Testing eleven moments of two boson modes

The a are boson annihilation operators. Does any state have these means?
  (a) ⟨a₂²⟩ = −0.56, ⟨a₁a₂²⟩ = 0.3, ⟨a₁³a₂⟩ = 0.5, ⟨a₁†a₁⟩ = 0.88, ⟨a₂†a₂⟩ = 0.7, ⟨a₂†a₁²⟩ = −0.2, ⟨a₂†a₁³⟩ = −0.5, ⟨a₁†²a₁²⟩ = 0.64, ⟨a₂†a₁a₂⟩ = −0.5, ⟨a₁†a₁a₂²⟩ = 0.6, ⟨a₁†a₂†a₁a₂⟩ = 0.54
  (b) ⟨a₂²⟩ = 0.1, ⟨a₁a₂²⟩ = 0, ⟨a₁³a₂⟩ = 0, ⟨a₁†a₁⟩ = 0.3, ⟨a₂†a₂⟩ = 0.05, ⟨a₂†a₁²⟩ = 0, ⟨a₂†a₁³⟩ = −0.1, ⟨a₁†²a₁²⟩ = 0.2, ⟨a₂†a₁a₂⟩ = −0.1, ⟨a₁†a₁a₂²⟩ = 0.4, ⟨a₁†a₂†a₁a₂⟩ = 0.25
  (c) ⟨a₂²⟩ = −0.5, ⟨a₁a₂²⟩ = −0.1, ⟨a₁³a₂⟩ = 0.1, ⟨a₁†a₁⟩ = 1.8, ⟨a₂†a₂⟩ = 0.05, ⟨a₂†a₁²⟩ = 0, ⟨a₂†a₁³⟩ = 0.3, ⟨a₁†²a₁²⟩ = 1.9, ⟨a₂†a₁a₂⟩ = 0, ⟨a₁†a₁a₂²⟩ = 0, ⟨a₁†a₂†a₁a₂⟩ = 0.05
  (d) ⟨a₂²⟩ = −1.12, ⟨a₁a₂²⟩ = −0.2, ⟨a₁³a₂⟩ = 0.4, ⟨a₁†a₁⟩ = 0.76, ⟨a₂†a₂⟩ = 0.98, ⟨a₂†a₁²⟩ = 0, ⟨a₂†a₁³⟩ = 0.1, ⟨a₁†²a₁²⟩ = 0.2, ⟨a₂†a₁a₂⟩ = −0.16, ⟨a₁†a₁a₂²⟩ = −0.5, ⟨a₁†a₂†a₁a₂⟩ = 0.38

(a) For A = x₁·a₂ + x₂·a₁†a₂† + x₃·a₁†a₂ + x₄·a₁² with real x, every state has ⟨A†A⟩ = xᵀMx ≥ 0. Here Mᵢⱼ is the real part of ⟨Oᵢ†Oⱼ⟩, for the operators O in A. The given means are real, so the adjoint of each operator has the same mean:
  M₁₁ = ⟨a₂†a₂⟩; M₁₂ = ⟨a₁a₂²⟩; M₁₃ = ⟨a₂†a₁a₂⟩; M₁₄ = ⟨a₂†a₁²⟩
  M₂₂ = 1 + ⟨a₁†a₁⟩ + ⟨a₂†a₂⟩ + ⟨a₁†a₂†a₁a₂⟩; M₂₃ = ⟨a₂²⟩ + ⟨a₁†a₁a₂²⟩; M₂₄ = ⟨a₁³a₂⟩
  M₃₃ = ⟨a₂†a₂⟩ + ⟨a₁†a₂†a₁a₂⟩; M₃₄ = ⟨a₂†a₁³⟩
  M₄₄ = ⟨a₁†²a₁²⟩
With the given numbers, M = [[0.7, 0.3, −0.5, −0.2], [0.3, 3.12, 0.04, 0.5], [−0.5, 0.04, 1.24, −0.5], [−0.2, 0.5, −0.5, 0.64]]. No principal 2 × 2 minor is negative. Completing squares,
  50xᵀMx = (5/7)(7x₁ + 3x₂ − 5x₃ − 2x₄)² + (1/1428)(205x₂ − 225x₃ + 204x₄)² + (1/40188)(3061x₂ + 591x₃)² − (22262/197)x₂².

The squared forms are independent, so a negative coefficient makes xᵀMx negative for some x, and no state has these means. For example, A = 3a₂ + 3a₁² + 2a₁†a₂ − a₁†a₂† demands 1 + ⟨a₁†a₁⟩ − 4⟨a₂²⟩ + 14⟨a₂†a₂⟩ − 6⟨a₁a₂²⟩ + 12⟨a₂†a₁a₂⟩ + 18⟨a₂†a₁²⟩ − 6⟨a₁³a₂⟩ + 12⟨a₂†a₁³⟩ − 4⟨a₁†a₁a₂²⟩ + 5⟨a₁†a₂†a₁a₂⟩ + 9⟨a₁†²a₁²⟩ ≥ 0, but 1 + 0.88 − 4·(−0.56) + 14·0.7 − 6·0.3 + 12·(−0.5) + 18·(−0.2) − 6·0.5 + 12·(−0.5) − 4·0.6 + 5·0.54 + 9·0.64 = −0.42.

(b) With the given numbers, M = [[0.05, 0, −0.1, 0], [0, 1.6, 0.5, 0], [−0.1, 0.5, 0.3, −0.1], [0, 0, −0.1, 0.2]]. Completing squares,
  20xᵀMx = (x₁ − 2x₃)² + (−x₃ + 2x₄)² + (10x₂ + x₃)² − 68x₂².

No state has these means: A = 3a₂ + a₁² + 2a₁†a₂ − a₁†a₂† demands 1 + ⟨a₁†a₁⟩ − 4⟨a₂²⟩ + 14⟨a₂†a₂⟩ − 6⟨a₁a₂²⟩ + 12⟨a₂†a₁a₂⟩ + 6⟨a₂†a₁²⟩ − 2⟨a₁³a₂⟩ + 4⟨a₂†a₁³⟩ − 4⟨a₁†a₁a₂²⟩ + 5⟨a₁†a₂†a₁a₂⟩ + ⟨a₁†²a₁²⟩ ≥ 0, but 1 + 0.3 − 4·0.1 + 14·0.05 + 12·(−0.1) + 4·(−0.1) − 4·0.4 + 5·0.25 + 0.2 = −0.15.

(c) With the given numbers, M = [[0.05, −0.1, 0, 0], [−0.1, 2.9, −0.5, 0.1], [0, −0.5, 0.1, 0.3], [0, 0.1, 0.3, 1.9]]. Completing squares,
  20xᵀMx = (x₁ − 2x₂)² + 2(−5x₂ + x₃ + 3x₄)² + 4(x₂ + 8x₄)² − 236x₄².

No state has these means: A = a₂ − a₁² + 4a₁†a₂ + a₁†a₂† demands 1 + ⟨a₁†a₁⟩ + 8⟨a₂²⟩ + 18⟨a₂†a₂⟩ + 2⟨a₁a₂²⟩ + 8⟨a₂†a₁a₂⟩ − 2⟨a₂†a₁²⟩ − 2⟨a₁³a₂⟩ − 8⟨a₂†a₁³⟩ + 8⟨a₁†a₁a₂²⟩ + 17⟨a₁†a₂†a₁a₂⟩ + ⟨a₁†²a₁²⟩ ≥ 0, but 1 + 1.8 + 8·(−0.5) + 18·0.05 + 2·(−0.1) − 2·0.1 − 8·0.3 + 17·0.05 + 1.9 = −0.35.

(d) With the given numbers, M = [[0.98, −0.2, −0.16, 0], [−0.2, 3.12, −1.62, 0.4], [−0.16, −1.62, 1.36, 0.1], [0, 0.4, 0.1, 0.2]]. Completing squares,
  50xᵀMx = (5/2)(4x₂ + x₃ + 2x₄)² + (1/49)(49x₁ − 10x₂ − 8x₃)² + (1/68502)(−3026x₂ + 2097x₃)² − (13778/699)x₂².

No state has these means: A = a₂ − 4a₁² + 2a₁†a₂ + 2a₁†a₂† demands 4 + 4⟨a₁†a₁⟩ + 8⟨a₂²⟩ + 9⟨a₂†a₂⟩ + 4⟨a₁a₂²⟩ + 4⟨a₂†a₁a₂⟩ − 8⟨a₂†a₁²⟩ − 16⟨a₁³a₂⟩ − 16⟨a₂†a₁³⟩ + 8⟨a₁†a₁a₂²⟩ + 8⟨a₁†a₂†a₁a₂⟩ + 16⟨a₁†²a₁²⟩ ≥ 0, but 4 + 4·0.76 + 8·(−1.12) + 9·0.98 + 4·(−0.2) + 4·(−0.16) − 16·0.4 − 16·0.1 + 8·(−0.5) + 8·0.38 + 16·0.2 = −0.3.